Exactly solvable pieces for the SU(3) Heisenberg model on the bilayer Union Jack lattice, J = (1/4, 2/3, 1, 1/2)

SU(3) spins, each with three colours, sit on the infinite bilayer Union Jack lattice. Its 2D cell has four sites (A1, A2, B1, B2), and A1(1,0) is A1 shifted by (1,0) cells. Each cell's 14 bonds form four symmetry classes:
class 1, J₁ = 1/4: A1–A1(1,0), A1–A1(0,1), A2–A2(1,0), A2–A2(0,1) (in a layer, making separate nets)
class 2, J₂ = 2/3: A1–B1, A1–B1(−1,0), A1–B1(0,−1), A1–B1(−1,−1), A2–B2, A2–B2(−1,0), A2–B2(0,−1), A2–B2(−1,−1) (in a layer, making separate nets)
class 3, J₃ = 1: A1–A2 (rungs, making dimers)
class 4, J₄ = 1/2: B1–B2 (rungs, making dimers)
H = Σ J Pᵢⱼ counts each bond once, and Pᵢⱼ swaps two sites' colours. Bound the ground-state energy per site, e.

Decimal bounds are rounded outwards (lower ones down, upper ones up). Gaps and percentages come from the printed numbers.

Let pₖ be the mean of ⟨P⟩ over class k. The classes have 1, 2, 1/4 and 1/4 bonds per site, so e = (1/4)p₁ + (4/3)p₂ + (1/4)p₃ + (1/8)p₄. An operator inequality on a small piece, averaged over its symmetry copies, constrains p₁, p₂, p₃ and p₄ in any state. Minimizing e under such constraints gives a lower bound. A piece's sites are numbered as listed. The sum C of all swaps within a set equals Σ (column − row) over the boxes of its Young diagram, which has at most three rows, and subsets' diagrams combine by the Littlewood–Richardson rule. Diagrams are given by row lengths, in the order of the C terms.

Single bonds allow −1 ≤ p₁, p₂, p₃, p₄ ≤ 1, so e ≥ −47/24, with the optimum p = (−1, −1, −1, −1).

Stars.
(a) On the five-arm star {A1, A2, B1, B1(−1,0), B1(0,−1), B1(−1,−1)}, P₁₂+P₁₃+P₁₄+P₁₅+P₁₆ = C(1…6) − C(2…6) has minimum −2, at [3,2,1] [3,2] (C = 0, 2) and [4,1,1] [4,1] (C = 3, 5), and next −1, for example at [2³] [2,2,1] (C = −3, −2). Its bonds 1–3, 1–4, 1–5, 1–6 (class 2) and 1–2 (class 3) give 4p₂ + p₃ ≥ −2, which the last optimum's −5 violates.
(b) The five-arm star {B1, A1, B2, A1(1,0), A1(0,1), A1(1,1)} has the levels of (a). Its bonds 1–2, 1–4, 1–5, 1–6 (class 2) and 1–3 (class 4) give 4p₂ + p₄ ≥ −2, which the last optimum's −5 violates.
(c) On the nine-arm star {A1, A2, B1, A1(1,0), A1(−1,0), A1(0,1), A1(0,−1), B1(−1,0), B1(0,−1), B1(−1,−1)}, P₁₂+P₁₃+P₁₄+P₁₅+P₁₆+P₁₇+P₁₈+P₁₉+P₁,₁₀ = C(1…10) − C(2…10) has minimum −2, at [5,4,1] [5,4] (C = 10, 12), [6,3,1] [6,3] (C = 13, 15), [7,2,1] [7,2] (C = 18, 20) and others, and next −1. Its bonds 1–4, 1–5, 1–6, 1–7 (class 1), 1–3, 1–8, 1–9, 1–10 (class 2) and 1–2 (class 3) give 4p₁ + 4p₂ + p₃ ≥ −2, which the last optimum's −9 violates.
By p₃ ≥ −1, (a), (b) and (c), e = (1/24)p₃ + (7/48)(4p₂ + p₃) + (1/8)(4p₂ + p₄) + (1/16)(4p₁ + 4p₂ + p₃) ≥ −1/24 − 7/24 − 1/4 − 1/8 = −17/24, now at p = (0, −1/4, −1, −1).

Simplices gain nothing, as p = (0, −1/4, −1, −1) still satisfies the one inequality kept for these pieces: p₁ + 2p₂ ≥ −3, from equal weights on the triangle {A1, B1, A1(0,1)}.

Complete multipartite pieces.
(d) On the square {A1, B2, A2, B1} (opposite corners first), P₁₃+P₁₄+P₂₃+P₂₄ = C(1…4) − C(3,4) − C(1,2) has minimum −2, at [2,1,1] [2] [1,1] (C = −2, 1, −1) and [2,2] [2] [2] (C = 0, 1, 1), up to swapping like groups of sites, and next 0, for example at [2,1,1] [1,1] [1,1] (C = −2, −1, −1). Its bonds 1–4, 2–3 (class 2), 1–3 (class 3) and 2–4 (class 4) give 2p₂ + p₃ + p₄ ≥ −2, which the last optimum's −5/2 violates.
By (a), (b), (c) and (d), e = (23/144)(4p₂ + p₃) + (7/72)(4p₂ + p₄) + (1/16)(4p₁ + 4p₂ + p₃) + (1/36)(2p₂ + p₃ + p₄) ≥ −23/72 − 7/36 − 1/8 − 1/18 = −25/36, now at p = (0, −1/3, −2/3, −2/3).

Pieces with weighted inner bonds gain nothing, as p = (0, −1/3, −2/3, −2/3) still satisfies all 45 inequalities kept for these pieces, which aren't listed here.

Trial states give upper bounds.
A group of n sites, antisymmetrized in n colours, has P = −1 inside. Between groups of n and m sites with s colours in common, ⟨P⟩ = s/(nm).
Colour {A1, A2} with 1,2, {B1, B2} with 1,3, {A1(0,1), A2(0,1)} with 2,3 and {B1(0,1), B2(0,1)} with 1,3, and repeat by (1,1) and (1,−1). Then p₁ = 1/4, p₂ = 1/4, p₃ = −1 and p₄ = −1, so e ≤ 1/48 < 0.0209.
Colour {A1, A2, B1(0,−1)} with 1,2,3, {B1, B2} with 1,2 and {A1(0,1), A2(0,1), B2(0,1)} with 1,2,3, and repeat by (1,1) and (1,−1). Then p₁ = 1/3, p₂ = (2 × (−1) + 14 × 1/3)/16 = 1/6, p₃ = −1 and p₄ = (−1 + 1/3)/2 = −1/3, so e ≤ 1/72 < 0.0139.
Random colours have e = 47/72, and the second state gains 23/36 on that.

Each row keeps the pieces above it, except in the last column. Gaps run from the exact fractions above to the 1/72 of the second state, relative to that gain.
pieces added | inequalities kept for these pieces (the strongest for each left side) | e ≥ | gap | e ≥ from these and single bonds
single bonds | 8 | −1.9584 | 309% | −1.9584
stars | 23 | −0.7084 | 113% | −0.7084
simplices | 1 | −0.7084 | 113% | −1.9584
complete multipartite pieces | 6 | −0.6945 | 111% | −0.9792
pieces with weighted inner bonds | 45 | −0.6945 | 111% | −1.0536
The last column also rests on:
  2p₁ + 2p₂ ≥ −2, from equal weights on the square {A1, B1, A1(1,0), A1(0,1)} (opposite corners first)
  4p₂ ≥ −2, from equal weights on the square {A1, A1(1,0), B1, B1(0,−1)} (opposite corners first)
  2p₁ + 2p₃ ≥ −2, from equal weights on the square {A1, A2(1,0), A2, A1(1,0)} (opposite corners first)
  2p₁ + 5p₂ + p₃ ≥ −4, from weights 2 (3–4, 3–5) and 1 (1–2, 1–3, 1–4, 1–5) on the 5-site piece {A1, A2, B1, A1(1,0), A1(0,1)}
  p₁ + 6p₂ + p₃ ≥ −4, from weights 2 (3–4, 3–5) and 1 (1–2, 1–3, 1–4, 1–5) on the 5-site piece {A1, A2, A1(1,0), B1, B1(0,−1)}
  for complete multipartite pieces, e = (1/16)(2p₁ + 2p₂) + (1/8)(2p₂ + p₃ + p₄) + (23/96)(4p₂) + (1/16)(2p₁ + 2p₃) ≥ −1/8 − 1/4 − 23/48 − 1/8 = −47/48
  for pieces with weighted inner bonds, e = (1/42)p₃ + (1/8)p₄ + (1/42)(2p₁ + 5p₂ + p₃) + (17/84)(p₁ + 6p₂ + p₃) ≥ −1/42 − 1/8 − 2/21 − 17/21 = −59/56
Of the inequalities kept in all rows together, 65 aren't printed above, as no bound in the table needs them.

So −0.6945 ≤ e ≤ 0.0139. The second state leaves slack 5/3 in (a), 7/3 in (b), 3 in (c) and 1 in (d). Multiplied by 23/144, 7/72, 1/16 and 1/36, that is 38%, 32%, 26% and 4% of the gap of 17/24. With e ≤ 1/72, single bonds and the lettered inequalities force p₁ ≥ −0.821; −0.750 ≤ p₂ ≤ 0.417.

Varying J₁ alone also uses:
  4p₁ + p₃ ≥ −2, from equal weights on the five-arm star {A1, A2, A1(1,0), A1(−1,0), A1(0,1), A1(0,−1)}
  4p₁ + 4p₂ ≥ −2, from equal weights on the eight-arm star {A1, B1, A1(1,0), A1(−1,0), A1(0,1), A1(0,−1), B1(−1,0), B1(0,−1), B1(−1,−1)}
The bound is then a broken line:
J₁ | optimal p | e ≥
0 to 8/9 | (0, −1/3, −2/3, −2/3) | −25/36
8/9 to 1 | (−1/8, −1/4, −1/2, −1) | −7/12 − (1/8)J₁
1 to 4/3 | (−1/4, −1/4, 0, −1) | −11/24 − (1/4)J₁
4/3 to 2 | (−1/2, 0, 0, −1) | −1/8 − (1/2)J₁